The fourth gap of the optical superlattice −8 cos 4x + 6 cos 6x + 6 cos 8x

An atom on the infinite line has H = −d²/dx² + V with V = −8 cos 4x + 6 cos 6x + 6 cos 8x, of period π, in recoil units. Bound the gap between bands 4 and 5.

Bounds are rounded outwards (lower ones down, upper ones up). Percentages, and bounds on the gap for this V, come from the printed numbers.

V is even, so by Floquet theory gap n lies between the levels aₙ and bₙ that grow out of cos nx and sin nx. Here they are a₄ and b₄, of period π. Subdividing the period proves V ≥ v = −10.3, against −20 from the amplitudes alone.

a₄ is the third level among 1, cos 2x, cos 4x, …, where
V × 1 = −8 cos 4x + 6 cos 6x + 6 cos 8x
V cos 2x = −4 cos 2x + 3 cos 4x − cos 6x + 3 cos 8x + 3 cos 10x
V cos 4x = −4 + 3 cos 2x + 3 cos 4x − 4 cos 8x + 3 cos 10x + 3 cos 12x
V cos 6x = 3 − cos 2x − 4 cos 10x + 3 cos 12x + 3 cos 14x
Twice the mean of f(H − E)g, for f and g up to cos 6x, is the matrix

  [−2E, 0, −8, 6]
  [0, −E, 3, −1]
  [−8, 3, 19 − E, 0]
  [6, −1, 0, 36 − E]

At E = 20.87 its pivots in Gaussian elimination (exact in sign) are −41.7, −20.9, 0.0945 and −1.66. As three are negative, min–max gives a₄ < 20.87. On the omitted waves H − E ≥ q² + v − E, where q ≥ 8 is the wave number. So the Schur complement is at least the matrix minus Σ uuᵀ/(q² + v − E), with u each wave's column of couplings. For the lower bound take E = 20.06:

omitted | u | denominator
cos 8x | (6, 3, −4, 0) | 64 − 10.3 − 20.06 = 33.64
cos 10x | (0, 3, 3, −4) | 100 − 10.3 − 20.06 = 69.64
cos 12x | (0, 0, 3, 3) | 144 − 10.3 − 20.06 = 113.64
cos 14x | (0, 0, 0, 3) | 196 − 10.3 − 20.06 = 165.64

The entries that change are
(1, 1): −40.12 − 36/33.64 ≈ −41.1902
(1, 2): 0 − 18/33.64 ≈ −0.5351
(1, 3): −8 + 24/33.64 ≈ −7.2866
(2, 2): −20.06 − 9/33.64 − 9/69.64 ≈ −20.4568
(2, 3): 3 + 12/33.64 − 9/69.64 ≈ 3.2275
(2, 4): −1 + 12/69.64 ≈ −0.8277
(3, 3): −1.06 − 16/33.64 − 9/69.64 − 9/113.64 ≈ −1.7441
(3, 4): 0 + 12/69.64 − 9/113.64 ≈ 0.0931
(4, 4): 15.94 − 16/69.64 − 9/113.64 − 9/165.64 ≈ 15.5767

The pivots become −41.2, −20.4, 0.0846 and 1.79. As only two are negative, a₄ ≥ 20.06.

b₄ is the second level among sin 2x, sin 4x, sin 6x, …, where
V sin 2x = 4 sin 2x − 3 sin 4x − 7 sin 6x + 3 sin 8x + 3 sin 10x
V sin 4x = −3 sin 2x − 3 sin 4x − 4 sin 8x + 3 sin 10x + 3 sin 12x
V sin 6x = −7 sin 2x − 4 sin 10x + 3 sin 12x + 3 sin 14x
V sin 8x = 3 sin 2x − 4 sin 4x − 4 sin 12x + 3 sin 14x + 3 sin 16x
Up to sin 8x the matrix is

  [8 − E, −3, −7, 3]
  [−3, 13 − E, 0, −4]
  [−7, 0, 36 − E, 0]
  [3, −4, 0, 64 − E]

At E = 13.64 its pivots are −5.64, 0.956, 16.5 and −0.560. As two are negative, b₄ < 13.64. For the lower bound take E = 13.53:

omitted | u | denominator
sin 10x | (3, 3, −4, 0) | 100 − 10.3 − 13.53 = 76.17
sin 12x | (0, 3, 3, −4) | 144 − 10.3 − 13.53 = 120.17
sin 14x | (0, 0, 3, 3) | 196 − 10.3 − 13.53 = 172.17
sin 16x | (0, 0, 0, 3) | 256 − 10.3 − 13.53 = 232.17

The entries that change are
(1, 1): −5.53 − 9/76.17 ≈ −5.6482
(1, 2): −3 − 9/76.17 ≈ −3.1182
(1, 3): −7 + 12/76.17 ≈ −6.8425
(2, 2): −0.53 − 9/76.17 − 9/120.17 ≈ −0.7231
(2, 3): 0 + 12/76.17 − 9/120.17 ≈ 0.0826
(2, 4): −4 + 12/120.17 ≈ −3.9001
(3, 3): 22.47 − 16/76.17 − 9/120.17 − 9/172.17 ≈ 22.1328
(3, 4): 0 + 12/120.17 − 9/172.17 ≈ 0.0476
(4, 4): 50.47 − 16/120.17 − 9/172.17 − 9/232.17 ≈ 50.2458

The pivots become −5.65, 0.998, 15.5 and 0.249. As only one is negative, b₄ ≥ 13.53.

So 6.42 ≤ a₄ − b₄ ≤ 7.34. With other numbers of waves in each sector:

waves | b₄ | a₄ | uncertainty/gap | time
3 | [13.40, 14.09] | [19.9, 21.0] | 27% | 8 ms
4 | [13.53, 13.64] | [20.06, 20.87] | 14% | 7 ms
5 | [13.539, 13.577] | [20.21, 20.42] | 3.7% | 2 ms
6 | [13.54270, 13.54309] | [20.234, 20.300] | 0.99% | 2 ms
7 | [13.54270, 13.54307] | [20.2390, 20.2421] | 0.052% | 2 ms
8 | [13.542717, 13.542775] | [20.23922, 20.23965] | 0.0073% | 2 ms
9 | [13.5427189, 13.5427245] | [20.23924, 20.23935] | 0.0017% | 2 ms
10 | [13.54271910, 13.54271920] | [20.239243, 20.239258] | 0.00023% | 3 ms

The gap therefore lies in [6.69652380, 6.69653890].

Perturbatively, a₄ − b₄ is about twice the amplitude for scattering from wave number −4 to 4. Keeping only forward steps:
−4 → 0 → 4: (−4)×(−4)/16 ≈ 1.00
−4 → 4: 3
Twice their sum is about 8.00, which is 1.19 times the true value.

Changing one amplitude:

amplitude of cos 8x | a₄ − b₄
−6 | [−3.88, −3.87]
0 | [1.40, 1.41]
3 | [4.05, 4.06]
6 | [6.69, 6.70]
12 | [11.9, 12.0]
18 | [17.2, 17.3]

The change of sign proves that gap 4 closes for some amplitude between −6 and 0.